Moment hierarchy for the transverse-field Ising ferromagnet on a modulated square-octagon lattice, J = (−1, −1, −0.8), h = 3

Spins 1/2 with Pauli matrices X, Y, Z sit on an infinite square-octagon lattice with a periodic pattern of couplings. Its 2D cell has four sites (A1 to A4), and A3(1,0) is A3 shifted by (1,0) cells. Each cell's six bonds form three classes of equivalent bonds:
class 1, J₁ = −1: A1–A2, A3–A4 (making dimers)
class 2, J₂ = −1: A1–A4, A2–A3 (making dimers)
class 3, J₃ = −0.8: A1–A3(1,0), A2–A4(0,1) (making dimers)
At these couplings classes 1 and 2 are also equivalent to each other, but only symmetries that keep each class are used.
H = Σ J ZᵢZⱼ − h Σ Xᵢ counts each bond once, with h = 3. Bound the ground-state energy per site, e.

Bounds and proved ranges are rounded outwards (lower ends down, upper ends up), and a tiny safety margin can shift even round values. Gaps and percentages come from the printed numbers.

Let z₁, z₂, z₃ be the means of ⟨ZZ⟩ over each class and x that of ⟨X⟩ over the sites. Then e = −0.5 z₁ − 0.5 z₂ − 0.4 z₃ − 3x. A site's X term anticommutes with its half of its bonds, of norm 1.4. Their squares add, so e ≥ −√(3² + 1.4²) ≥ −3.3106.

Any state bounds e from above. These repeat a unit along the given cell vectors, perhaps with commuting or disjoint gates on top, so that interval arithmetic can evaluate them on the infinite lattice.
optimized unit | repeated by | e ≤
four unentangled spins | (1,0) (0,1) | −3 + 10⁻⁶
four spins with 6 commuting gates exp(−iθSᶻSᶻ), one a bond, in local axes | (1,0) (0,1) | −3.1057
one 16-site cluster | (2,0) (0,2) | −3.1008
one 16-site cluster joined by three 4-site gates | (2,0) (0,2) | −3.1139

The matrix ⟨P†Q⟩ over any list of operators is positive semidefinite in every state. A ground state averaged over symmetries keeps its energy, so entries can be equated under translations and 4 point operations, and many vanish or coincide by spin symmetries and time reversal. Optimizing over the remaining entries, or moments, is a semidefinite program, whose dual certificate is verified in interval arithmetic. The list is centred on A1, with 1 included, and reach is the sum of an operator's sites' distances from the centre, in bonds. For example, with A1, A2, A4, A3(1,0) as sites 0 to 3, the matrix's real part includes
P \ Q | Z₀ | Z₁ | Z₂ | Z₃ | iY₀
Z₀ | 1 | z₁ | z₂ | z₃ | x
Z₁ | z₁ | 1 | ⟨Z₁Z₂⟩ | ⟨Z₁Z₃⟩ | 0
Z₂ | z₂ | ⟨Z₁Z₂⟩ | 1 | ⟨Z₂Z₃⟩ | 0
Z₃ | z₃ | ⟨Z₁Z₃⟩ | ⟨Z₂Z₃⟩ | 1 | 0
iY₀ | x | 0 | 0 | 0 | 1

rung | operators added (how many) | moments | e ≥ | relative gap to −3.1139 | uncertified z₁, z₂, z₃, x | seconds
1 | X, Y, Z to reach 1 (12); H's own bond strings to reach 1 (3) | 25 | −3.1574 | 1.4% | 0.27, 0.27, 0.26, 0.93 | <0.1
2 | X, Y, Z to reach 2 (27); H's own bond strings to reach 5 (18) | 158 | −3.1226 | 0.28% | 0.21, 0.21, 0.17, 0.95 | <0.1
3 | other Pauli strings on bonds to reach 1 (24) | 285 | −3.1191 | 0.17% | 0.20, 0.20, 0.16, 0.95 | <0.1
4 | products of spins two steps apart to reach 2 (72) | 744 | −3.1181 | 0.13% | 0.19, 0.19, 0.16, 0.95 | 0.4
5 | three-spin products to reach 2 (81) | 962 | −3.1178 | 0.13% | 0.19, 0.19, 0.16, 0.95 | 1
6 | X, Y, Z to reach 5 (123) | 4247 | −3.1152 | 0.042% | 0.18, 0.18, 0.14, 0.96 | 21
Three-spin products live on connected triples.

Starting from rung 5's −3.1178, each group of operators is either dropped or extended by one shell, and the extensions' gains were used to choose rung 6:
operators | e ≥ if dropped | next reach (how many) | moments | e ≥ if extended
X, Y, Z | −3.1185 | 3 (51) | 1777 | −3.1157
H's own bond strings | −3.1185 | 7 (33) | 1539 | −3.1177
other Pauli strings on bonds | −3.1180 | 3 (72) | 1882 | −3.1174
products of spins two steps apart | −3.1186 | not run | – | –
three-spin products | −3.1181 | 3 (243) | 2484 | −3.1172
Of the extensions that were run, that of X, Y, Z gains most, 0.0021 or 54% of that rung's gap.

Rung 6 raises the −3.3106 found by hand to −3.1152, with a separate certificate that isn't printed. So −3.1152 ≤ e ≤ −3.1139. Quantum Monte Carlo on 1024 sites at temperature 1/10 gives an uncertified −3.1157 ± 0.0007, which is 0.0005 below the lower bound, but within its error of it. Minimizing and maximizing a mean under rung 5 and e ≤ −3.1139 bounds it too.
symmetry-averaged mean | rung 6, uncertified | best trial state | proved range
z₁ | 0.185 | 0.182 | 0.139 to 0.249
z₂ | 0.185 | 0.181 | 0.139 to 0.249
z₃ | 0.142 | 0.136 | not run
x | 0.958 | 0.959 | 0.934 to 0.970
ZZ on A1–A3 (2 steps) | 0.089 | not run | 0.042 to 0.160
ZZ on A1–A2(1,0) (2 steps) | 0.041 | not run | 0.008 to 0.126
ZZ on A1–A1(1,0) (3 steps) | 0.022 | not run | −0.024 to 0.133
ZZ on A1–A1(0,1) (3 steps) | 0.014 | not run | not run
ZZ on A1–A3(1,1) (4 steps) | 0.007 | not run | not run

At other values of h, rung 5 and a state with commuting gates, its repeating unit and angles chosen afresh for each row, give these bounds, beside the rung's uncertified means:
h | e ≥ | e ≤ | relative gap | z₁ | z₂ | z₃ | x | ZZ on A1–A3
0 | −1.4001 | −1.3999 | 0.014% | 1.00 | 1.00 | 1.00 | 0.00 | 1.00
1 | −1.5844 | −1.5814 | 0.19% | 0.86 | 0.86 | 0.86 | 0.38 | 0.85
2 | −2.2045 | −2.1635 | 1.9% | 0.39 | 0.39 | 0.35 | 0.84 | 0.32
4 | −4.0853 | −4.0806 | 0.12% | 0.13 | 0.13 | 0.11 | 0.98 | 0.05
5 | −5.0674 | −5.0650 | 0.047% | 0.10 | 0.10 | 0.08 | 0.99 | 0.03
7 | −7.0477 | −7.0467 | 0.014% | 0.07 | 0.07 | 0.06 | 0.99 | 0.02